Bounds on the spread of a 14a′ hole in HOAs

HOAs lies in the yz plane, with z pointing from O to As and H on the +y side. It has O–H = 0.97 Å, O–As = 1.78 Å and ∠HOAs = 110°. Ĥ is the Coulomb Hamiltonian of 8 electrons (34 more are frozen) in 7 orbitals: 14a′² 5a″² 15a′² 16a′² of Hartree–Fock (RHF) in cc-pVDZ, and the span of their 3 most occupied MP2 natural virtuals. Its rounded integrals define a finite-basis problem, not the continuum one. Energies are in eV, with totals counted from E(RHF) = −2309.549 Eh. The Fock levels are 14a′ −17.32 (66% on O), 5a″ −14.20 (91% on O), 15a′ −13.63, 16a′ −7.60 (95% on As), 6a″ 9.05, 17a′ 10.28 (69% on As) and 18a′ 26.21. Percentages are uncertified weights of orbitals on atoms and, below, of vectors in excitations i → a of the RHF determinant (only the largest are listed).

ψ is the lowest of 260 ¹A′ states (in Cs). An electron is suddenly removed from 14a′. Bound the probability F(t) that the ion is left less than t above ψ, from k Lanczos steps on the normalized hole state. Their diagonal and off-diagonal elements a_k and b_k are fixed by its first 2k energy moments (ψ comes from an untimed, verified diagonalization). Bounds are rounded outwards. Widths are taken from the printed bounds; other table entries, intermediate steps and diagnostics use unrounded values.

The 14a′ spin orbital has occupation 0.9934, and its hole spreads over 404 ²A′ states with mean a₁ = 17.947, against Koopmans' 17.32. The variance, b₁² = 7.115², is 29% 14a′ 5a″ → 6a″, 20% 14a′ 15a′ → 17a′ and 17% 14a′² → 18a′. By Cantelli, F(10) ≤ 7.115²/(7.115² + 7.947²) ≈ 0.445 and F(34) ≥ 16.053²/(7.115² + 16.053²) ≈ 0.835.

With a₂ = 46.214 and b₂ = 15.570, the orthonormal polynomials at t = 22 are p₁ = 4.053/7.115 = 0.5696 and p₂ = (−24.214×0.5696 − 7.115)/15.570 = −1.3428. So a line at 22 can hold at most 1/(1 + 0.5696² + 1.3428²) ≈ 0.320. It does so when the Lanczos matrix is extended to 3×3 with the diagonal element 22 − 15.570×0.5696/(−1.3428) ≈ 28.6, which gives the rounded weights 0.6548 at 14.5, 0.3197 at 22 and 0.0255 at 56.3. By the Chebyshev–Markov–Stieltjes inequalities, its weight below t, without and with that line, encloses the true one: F(22) is in [0.654, 0.975]. No gap is needed.

The chain goes on with (a, b) = (61.4, 25.4), (67.8, 34.9), …, and 32 steps take 7 ms. The table bounds F(t), and its last row the most that any cell of a fine partition of the energy axis can hold:
t | k = 1 | k = 2 | k = 4 | k = 8 | k = 16 | k = 32
10 | [0, 0.445] | [0, 0.147] | [0, 0.025] | [0, 0.007] | [0, 0.001] | [0, 0.001]
14 | [0, 0.765] | [0, 0.561] | [0, 0.279] | [0, 0.223] | [0.049, 0.114] | [0.084, 0.085]
16 | [0, 0.931] | [0, 0.926] | [0.002, 0.918] | [0.037, 0.883] | [0.079, 0.631] | [0.084, 0.168]
18 | [0, 1] | [0.149, 0.969] | [0.532, 0.935] | [0.682, 0.922] | [0.877, 0.912] | [0.895, 0.908]
20 | [0.076, 1] | [0.464, 0.973] | [0.746, 0.940] | [0.849, 0.924] | [0.901, 0.914] | [0.907, 0.911]
22 | [0.244, 1] | [0.654, 0.975] | [0.816, 0.946] | [0.885, 0.927] | [0.905, 0.918] | [0.909, 0.914]
26 | [0.561, 1] | [0.812, 0.979] | [0.866, 0.959] | [0.905, 0.934] | [0.911, 0.927] | [0.914, 0.922]
34 | [0.835, 1] | [0.898, 0.990] | [0.904, 0.985] | [0.918, 0.974] | [0.925, 0.963] | [0.931, 0.948]
any one line | ≤ 1 | ≤ 0.96 | ≤ 0.92 | ≤ 0.86 | ≤ 0.83 | ≤ 0.77

Diagonalization (uncertified) finds the main lines 0.084 at 12.95 (84% 15a′ hole), 0.65 at 16.16 (64% 14a′ hole), 0.16 at 16.50 (66% 16a′² → 17a′) and 0.012 at 18.11 (94% 5a″ 16a′ → 6a″). The widest interval left, at t = 16, is 0.16 eV from the line at 16.16. By k = 32, at least 23% of the 14a′ hole is provably outside its strongest line.

For each hole, the same bounds on F at a window's two ends bound the weight in it:
hole | occupation | a₁ | b₁ | k | heaviest Ritz line | window | weight in it
14a′ | 0.993 | 17.95 | 7.11 | 32 | 0.678 at 16.17 | 14 to 18 | [0.811, 0.824]
5a″ | 0.984 | 14.93 | 8.20 | 32 | 0.905 at 12.49 | 10 to 14 | [0.904, 0.905]
15a′ | 0.987 | 14.32 | 5.40 | 32 | 0.843 at 12.95 | 11 to 15 | [0.842, 0.843]
16a′ | 0.998 | 7.62 | 2.40 | 32 | 0.990 at 7.42 | 5 to 9 | [0.989, 0.990]